XY complete graph of six spins with a mode that reaches three spins

With Pauli matrices X, Y, Z, and no cut-off on the quanta, whose energy is the unit,
H = h + a†a + gV(a + a†), g = 0.6,
h = 0.25(X₁X₂ + Y₁Y₂ + X₁X₃ + Y₁Y₃ + X₁X₄ + Y₁Y₄ + X₁X₅ + Y₁Y₅ + X₁X₆ + Y₁Y₆ + X₂X₃ + Y₂Y₃ + X₂X₄ + Y₂Y₄ + X₂X₅ + Y₂Y₅ + X₂X₆ + Y₂Y₆ + X₃X₄ + Y₃Y₄ + X₃X₅ + Y₃Y₅ + X₃X₆ + Y₃Y₆ + X₄X₅ + Y₄Y₅ + X₄X₆ + Y₄Y₆ + X₅X₆ + Y₅Y₆),
V = Z₂ + Z₅ + Z₆.
Enclose the lowest energy E.

Bounds, which may include a small safety margin, are rounded outwards (lower ones down, upper ones up). Gaps come from the printed numbers.

h has the lowest level −1.500. With |A|² = A†A, dropping |a + gV|² leaves h − 0.36V² ≥ −3.925, where
V² = 3 + 2(Z₂Z₅ + Z₂Z₆ + Z₅Z₆).
The bound ignores the commutators
C = [h, V] = −0.5i(X₁Y₂ − Y₁X₂ + X₁Y₅ − Y₁X₅ + X₁Y₆ − Y₁X₆ − X₂Y₃ + Y₂X₃ − X₂Y₄ + Y₂X₄ + X₃Y₅ − Y₃X₅ + X₃Y₆ − Y₃X₆ + X₄Y₅ − Y₄X₅ + X₄Y₆ − Y₄X₆),
D = [V, C] = −X₁X₂ − Y₁Y₂ − X₁X₅ − Y₁Y₅ − X₁X₆ − Y₁Y₆ − X₂X₃ − Y₂Y₃ − X₂X₄ − Y₂Y₄ − X₃X₅ − Y₃Y₅ − X₃X₆ − Y₃Y₆ − X₄X₅ − Y₄Y₅ − X₄X₆ − Y₄Y₆,
C†C = 4.5 − 0.5(Z₁Z₂ + Z₁Z₅ + Z₁Z₆ + Z₂Z₃ + Z₂Z₄ + Z₃Z₅ + Z₃Z₆ + Z₄Z₅ + Z₄Z₆) + 1.5(X₁X₃ + Y₁Y₃ + X₁X₄ + Y₁Y₄ + X₂X₅ + Y₂Y₅ + X₂X₆ + Y₂Y₆ + X₃X₄ + Y₃Y₄ + X₅X₆ + Y₅Y₆) − 0.5(X₁X₂Y₃Y₅ + X₁Y₂Y₃X₅ + Y₁X₂X₃Y₅ + Y₁Y₂X₃X₅ + X₁X₂Y₃Y₆ + X₁Y₂Y₃X₆ + Y₁X₂X₃Y₆ + Y₁Y₂X₃X₆ + X₁X₂Y₄Y₅ + X₁Y₂Y₄X₅ + Y₁X₂X₄Y₅ + Y₁Y₂X₄X₅ + X₁X₂Y₄Y₆ + X₁Y₂Y₄X₆ + Y₁X₂X₄Y₆ + Y₁Y₂X₄X₆ + X₁Y₃X₅Y₆ + X₁Y₃Y₅X₆ + Y₁X₃X₅Y₆ + Y₁X₃Y₅X₆ + X₁Y₄X₅Y₆ + X₁Y₄Y₅X₆ + Y₁X₄X₅Y₆ + Y₁X₄Y₅X₆ + X₂X₃Y₄Y₅ + X₂Y₃X₄Y₅ + Y₂X₃Y₄X₅ + Y₂Y₃X₄X₅ + X₂X₃Y₄Y₆ + X₂Y₃X₄Y₆ + Y₂X₃Y₄X₆ + Y₂Y₃X₄X₆ + X₃Y₄X₅Y₆ + X₃Y₄Y₅X₆ + Y₃X₄X₅Y₆ + Y₃X₄Y₅X₆) + X₁Y₂X₃Y₅ + Y₁X₂Y₃X₅ + X₁Y₂X₃Y₆ + Y₁X₂Y₃X₆ + X₁Y₂X₄Y₅ + Y₁X₂Y₄X₅ + X₁Y₂X₄Y₆ + Y₁X₂Y₄X₆ + X₁X₃Y₅Y₆ + Y₁Y₃X₅X₆ + X₁X₄Y₅Y₆ + Y₁Y₄X₅X₆ + X₂Y₃Y₄X₅ + Y₂X₃X₄Y₅ + X₂Y₃Y₄X₆ + Y₂X₃X₄Y₆ + X₃X₄Y₅Y₆ + Y₃Y₄X₅X₆.

Eigenstates have ⟨[H, Va]⟩ = ⟨(C − V)a − gV²⟩ = 0. Adding cg times this and its adjoint turns the square into |a + g(1 − c)V − gcC|², and leaves h − g²[(1 + c²)V² − c(1 − c)D + c²C†C]. Its lowest level, a lower bound on E for any c, is at least −3.917 at c = 0.02, −3.914 at 0.03, −3.912 at 0.05, −3.924 at 0.1 and −3.961 at 0.15 (near the best of eleven values tried, 20 ms in all). For c = 0.05 the operator is
h − 0.3609V² + 0.0171D − 0.0009C†C.

The adiabatic bound works with the coordinate q = (a + a†)/2 instead. The zero-point energy of an oscillator of frequency κ gives a†a ≥ (1 − κ²)q² − (1 − κ)/2, and what is left can be minimized at each q. The lowest level of h + 1.2qV is concave in q, so it lies above its chords, and its slope is at most 3.6 in size. At q = 0, ±0.4, …, ±2.4 it is at least −1.501, −2.268, −3.618, −5.005, −6.411, −7.827, −9.25. With κ = 0.1 the worst piece is −0.747 − 3.54q + 0.99q² − 0.45, at q ≈ 1.788, so E ≥ −4.362. A finer and wider grid gives −4.360 at κ = 0.1, and a coherent state at q = 1.8 gives E ≤ −3.877.

Ritz gives −2.241 with 1 quantum, −2.849 with 2, −3.528 with 4, −3.865 with 8 and −3.8843379 with 16. From below, E ≥ x if every 64×64 pivot Fₙ = h + n − x − (n + 1)g²VFₙ₊₁⁻¹V is positive, where a completed square shows Fₙ ≥ n/2 for large n. With that and Ritz at 29 quanta, E is in [−3.8843386, −3.8843385] (0.1 s). Relative to the shift from h's level (≈ 2.38) the gaps are 1.7% (square), 1.2% (commutator) and 20% (adiabatic).

uncertified means | h | V² | D | C†C
lowest level at c = 0 | −0.81 | 8.65 | 1.41 | 3.00
at c = 0.05 | −0.79 | 8.69 | 1.33 | 3.00
Ritz state, with ⟨a†a⟩ ≈ 3.1 | −0.75 | 8.77 | 1.13 | 3.00

As g varies, with the lower bounds on the left:
g | square | commutator (c) | adiabatic (κ) | E | coherent state
0.15 | −1.616 | −1.588 (0.25) | −1.617 (0.8) | [−1.560, −1.559] | −1.499
0.3 | −1.993 | −1.898 (0.25) | −2.047 (0.3) | [−1.789, −1.788] | −1.627
0.45 | −2.718 | −2.588 (0.15) | −2.996 (0.15) | [−2.542, −2.541] | −2.531
0.6 | −3.925 | −3.912 (0.05) | −4.360 (0.1) | [−3.885, −3.884] | −3.877
0.9 | −7.889 | −7.881 (0.03) | −8.353 (0.05) | [−7.862, −7.861] | −7.859
1.2 | −13.520 | −13.514 (0.02) | −14.001 (0) | [−13.502, −13.501] | −13.492